Landau levels with both Rashba and Dresselhaus coupling

An electron in the continuum plane has H = ½π² + (σ_xπ_y − σ_yπ_x) + 0.3(σ_xπ_x − σ_yπ_y) + σ_z, with π = p + (−y, x) for a field B = 2, Pauli matrices σ and ħ = m = e = 1. With n the Landau index, the parity (−1)ⁿσ_z is conserved. Enclose E, the lowest Landau level of parity −1.

Bounds, including intermediate ones, are rounded outwards (lower ones down, upper ones up). Relative gaps and percentages come from the printed numbers.

The state (n, σ_z) has energy 2(n + ½) + σ_z. The Rashba term joins (n, ↑) to (n + 1, ↓), with the squared element 2·2·1²(n + 1) = 4(n + 1). The Dresselhaus term joins (n, ↓) to (n + 1, ↑), with 0.36(n + 1). The sector is a chain with energies aᵢ and bonds bᵢ from i to i + 1:
i | n, spin | aᵢ | bᵢ²
0 | 0, ↓ | 0 | 0.36
1 | 1, ↑ | 4 | 8
2 | 2, ↓ | 4 | 1.08
3 | 3, ↑ | 8 | 16
4 | 4, ↓ | 8 | 1.8
5 | 5, ↑ | 12 | 24
6 | 6, ↓ | 12 | 2.52
7 | 7, ↑ | 16 | 32

Completing the square on the lowering operator leaves 1 + 1 − 2 = 0 for ↑ and 1 − 1 − 0.18 = −0.18 for ↓, so H ≥ −0.18.

Cutting the chain gives upper bounds. For lower bounds, Cauchy–Schwarz trades each bond b of the tail for shifts −w and −b²/w of its two sites. If the tail then stays above ε, there are at most as many levels below ε as negative pivots dᵢ = aᵢ − ε − bᵢ²/dᵢ₊₁.

Keep 3 sites, with w alternating between 0.18 and 2.1 from b₂ on. Site 3 becomes 8 − 2.1 − 1.08/0.18 ≥ −0.1000, and site 4 becomes 8 − 0.18 − 16/2.1 ≥ 0.2009. Every two sites these rise by 0 and 0.19. At ε = −0.1667:
  d₂ = 4.1667 − 0.18 ≈ 3.9867
  d₁ = 4.1667 − 8/3.9867 ≈ 2.160028
  d₀ = 0.1667 − 0.36/2.160028 ≈ 0.000035
With no negative pivots, E ≥ −0.1667. The plain cut at ε = −0.1608 has
  d₂ = 4.1608
  d₁ = 4.1608 − 8/4.1608 ≈ 2.23809
  d₀ = 0.1608 − 0.36/2.23809 ≈ −0.000051
With one negative pivot, E ≤ −0.1608.

Keep 6 sites, with w alternating between 2.1 and 0.18 from b₅ on. Site 6 becomes 12 − 0.18 − 24/2.1 ≥ 0.3914285, and site 7 becomes 16 − 2.1 − 2.52/0.18 ≥ −0.1000000. Every two sites these rise by 0.19 and 0. At ε = −0.1665025:
  d₅ = 12.1665025 − 2.1 ≈ 10.066503
  d₄ = 8.1665025 − 1.8/10.066503 ≈ 7.9876916
  d₃ = 8.1665025 − 16/7.9876916 ≈ 6.1634207
  d₂ = 4.1665025 − 1.08/6.1634207 ≈ 3.99127513
  d₁ = 4.1665025 − 8/3.99127513 ≈ 2.16213053
  d₀ = 0.1665025 − 0.36/2.16213053 ≈ 0.000000064
With no negative pivots, E ≥ −0.1665025. The plain cut at ε = −0.1664948 has
  d₅ = 12.1664948
  d₄ = 8.1664948 − 1.8/12.1665 ≈ 8.018548
  d₃ = 8.1664948 − 16/8.018548 ≈ 6.171121
  d₂ = 4.1664948 − 1.08/6.171121 ≈ 3.99148608
  d₁ = 4.1664948 − 8/3.99148608 ≈ 2.16222876
  d₀ = 0.1664948 − 0.36/2.16222876 ≈ −0.000000072
With one negative pivot, E ≤ −0.1664948.

In exact arithmetic, with gaps relative to the cyclotron energy 2:
sites | first w | lower | upper | relative gap | seconds
1 | 0.18 | −0.19 | 0.01 | 0.10 | 0.03
2 | 2.1 | −0.174 | −0.088 | 0.043 | 0.03
3 | 0.18 | −0.1667 | −0.1608 | 0.0030 | 0.03
4 | 2.1 | −0.1666 | −0.1650 | 8.0e-4 | 0.03
5 | 0.18 | −0.166503 | −0.166459 | 2.2e-5 | 0.03
6 | 2.1 | −0.1665025 | −0.1664948 | 3.9e-6 | 0.03
8 | 2.1 | −0.166502018 | −0.166502001 | 8.5e-9 | 0.04

The eigenstate's weights on sites 0 to 5 are about 0.8952, 0.0689, 0.0346, 9.8e-4, 2.5e-4 and 4.3e-6 (uncertified). They give ⟨σ_z⟩ ≈ −0.860. Second-order perturbation theory from site 0 gives 0 − 0.36/4 ≈ −0.0900, which is above the best upper bound by 3.8% of 2.

The first three levels of each parity:
parity | level | lower | upper
+1 | 1 | −0.09062 | −0.09061
+1 | 2 | 2.35544 | 2.35545
+1 | 3 | 4.05244 | 4.05245
−1 | 1 | −0.16651 | −0.16650
−1 | 2 | 1.18690 | 1.18691
−1 | 3 | 3.83711 | 3.83712
The ground level has parity −1, and the first gap lies between 0.07588 and 0.07590, against 2 without spin–orbit coupling.